Grand potential of free fermions on a two-dimensional net with coordination 4 and 5 at T = 1/2

The infinite net has sites A, B, C and D in each cell (r₁,r₂). The bonds are A–A(0,1), A–B, A–C(−1,0), B–B(0,1), B–D, B–D(0,−1), C–C(0,1), C–D, C–D(0,−1) and their translates, where a bare letter means cell 0. Spinless fermions hop with the one-particle matrix h, whose elements are −1 on every bond, at zero chemical potential. With Boltzmann's constant 1, bound W = −T ln 2 − Ω, where Ω is the grand potential per site.

Bounds are rounded outwards (lower ones down, upper ones up), and the gaps between them come from the printed numbers.

Over h's eigenvalues ε, Ω = ⟨ε⟩/2 − T⟨ln 2cosh(ε/2T)⟩. So W is the mean of g(x) = (1/2) ln cosh(√x) over the spectrum of x = h². As a sum of T ln(1 + x/ν²) over Matsubara frequencies ν, g has derivatives of alternating sign. The largest absolute row sum of h is 5, so x ≤ 25.

Summing the squares in a row of hᵏ gives the diagonal of h²ᵏ.
At A, h²: 4×1² = 4; h⁴: 4² + 4×2² + 6×1² = 38; h⁶: 2×10² + 2×9² + 4×3² + 10×2² + 10×1² = 448; h⁸: 38² + 4×26² + 2×16² + 4×14² + 8×6² + 4×5² + 4×4² + 12×3² + 4×2² + 6×1² = 6026.
At B and C, h²: 5×1² = 5; h⁴: 5² + 3×2² + 11×1² = 48; h⁶: 3×10² + 2×9² + 4×4² + 6×3² + 5×2² + 10×1² = 610; h⁸: 48² + 28² + 2×26² + 2×22² + 4×19² + 5×18² + 2×8² + 6×6² + 2×5² + 2×4² + 12×3² + 4×2² + 8×1² = 9030.
At D, h²: 4×1² = 4; h⁴: 4² + 2×2² + 12×1² = 36; h⁶: 4×9² + 3×4² + 4×3² + 10×2² + 8×1² = 456; h⁸: 36² + 2×24² + 4×22² + 4×18² + 4×14² + 2×8² + 8×5² + 12×3² + 4×2² + 8×1² = 6924.

For k = 0, 1, …, the moments mₖ = ⟨xᵏ⟩ begin 1, 9/2, 85/2, 531, 15505/2, 123922, 2094689, 36728532. The means of (25 − x)xᵏ begin 41/2, 70, 1063/2, 11045/2, 139781/2, 1003361.

A Gauss, Radau or Lobatto rule replaces the spectrum by a few weighted nodes with the same moments up to order K, fixing none, one or both ends of x's range as nodes. The others are the roots of a polynomial that is orthogonal under the weight which vanishes at those ends. The rule integrates a Hermite interpolant of g, whose remainder has one sign, so rules with a node at 0 give lower bounds and the others upper bounds.
K = 1: Lobatto gives (41/50) g(0) + (9/50) g(25), so W ≥ 0.387.
   Gauss gives g(9/2), so W ≤ 0.722.
K = 2: Radau gives (89/170) g(0) + (81/170) g(85/9), so W ≥ 0.567.
   Radau gives 0.9497 g(140/41) + (89/1770) g(25) ≈ 0.5600 + 0.1083, so W ≤ 0.669.
K = 3: Lobatto gives 0.4512 g(0) + 0.5296 g(1063/140) + 0.01915 g(25) ≈ 0 + 0.547 + 0.041, so W ≥ 0.588.
   Gauss, from the roots of 89x² − 1359x + 2333, gives 0.7767 g(1.971) + 0.2233 g(13.30) ≈ 0.299 + 0.330, so W ≤ 0.629.
K = 4: Radau, from the roots of 2333x² − 49275x + 190081, gives 0.3551 g(0) + 0.53321 g(5.0788) + 0.11170 g(16.042) ≈ 0 + 0.41895 + 0.18500, so W ≥ 0.603.
   Radau, from the roots of 23983x² − 304025x + 416331, gives 0.70500 g(1.562) + 0.28635 g(11.11) + 0.0086477 g(25) ≈ 0.224 + 0.378 + 0.019, so W ≤ 0.621.
K = 5: Lobatto, from the roots of 416331x² − 7828505x + 26595178, gives 0.3286 g(0) + 0.522506 g(4.45066) + 0.145354 g(14.3529) + 0.003530 g(25) ≈ 0 + 0.37388 + 0.22500 + 0.00760, so W ≥ 0.6064.
   Gauss, from the roots of 134992x³ − 3464467x² + 20363621x − 16077199, gives 0.55866 g(0.9319) + 0.36815 g(7.354) + 0.073190 g(17.38) ≈ 0.1139 + 0.3724 + 0.1272, so W ≤ 0.6135.

Gaps are relative to the last row's midpoint, W ≈ 0.610, and some odd K are skipped.
K | W ≥ | W ≤ | gap/W
6 | 0.6088 | 0.6121 | 0.54%
7 | 0.6093 | 0.6107 | 0.23%
8 | 0.60979 | 0.61042 | 0.10%
10 | 0.61004 | 0.61018 | 0.023%
12 | 0.610091 | 0.610120 | 0.0048%
14 | 0.6101009 | 0.6101075 | 0.0011%
16 | 0.6101032 | 0.6101047 | 0.00025%
18 | 0.61010369 | 0.61010403 | 5.6×10⁻⁵%
These rules and 20 exact moments took 0.2 s. The high-temperature series begins 9/8 − 85/48 + 59/10 − 7531/288 ≈ −20.90, with growing terms. Over a range of T, K = 8 gives:
T | W ≥ | W ≤
2 | 0.258129 | 0.258130
1 | 0.433197 | 0.433202
1/2 | 0.60979 | 0.61042
1/4 | 0.7312 | 0.7390
1/8 | 0.796 | 0.819

The derivatives of ½√x tanh(√x/2T) and of √x alternate too. At K = 18, the first gives the energy −0.8339785 ≤ ⟨H − μN⟩ ≤ −0.8339741 per site, hence for the entropy s = (⟨H − μN⟩ − Ω)/T, 0.2453975 ≤ s ≤ 0.2454071. The second gives −0.895 ≤ Ω ≤ −0.883 at T = 0.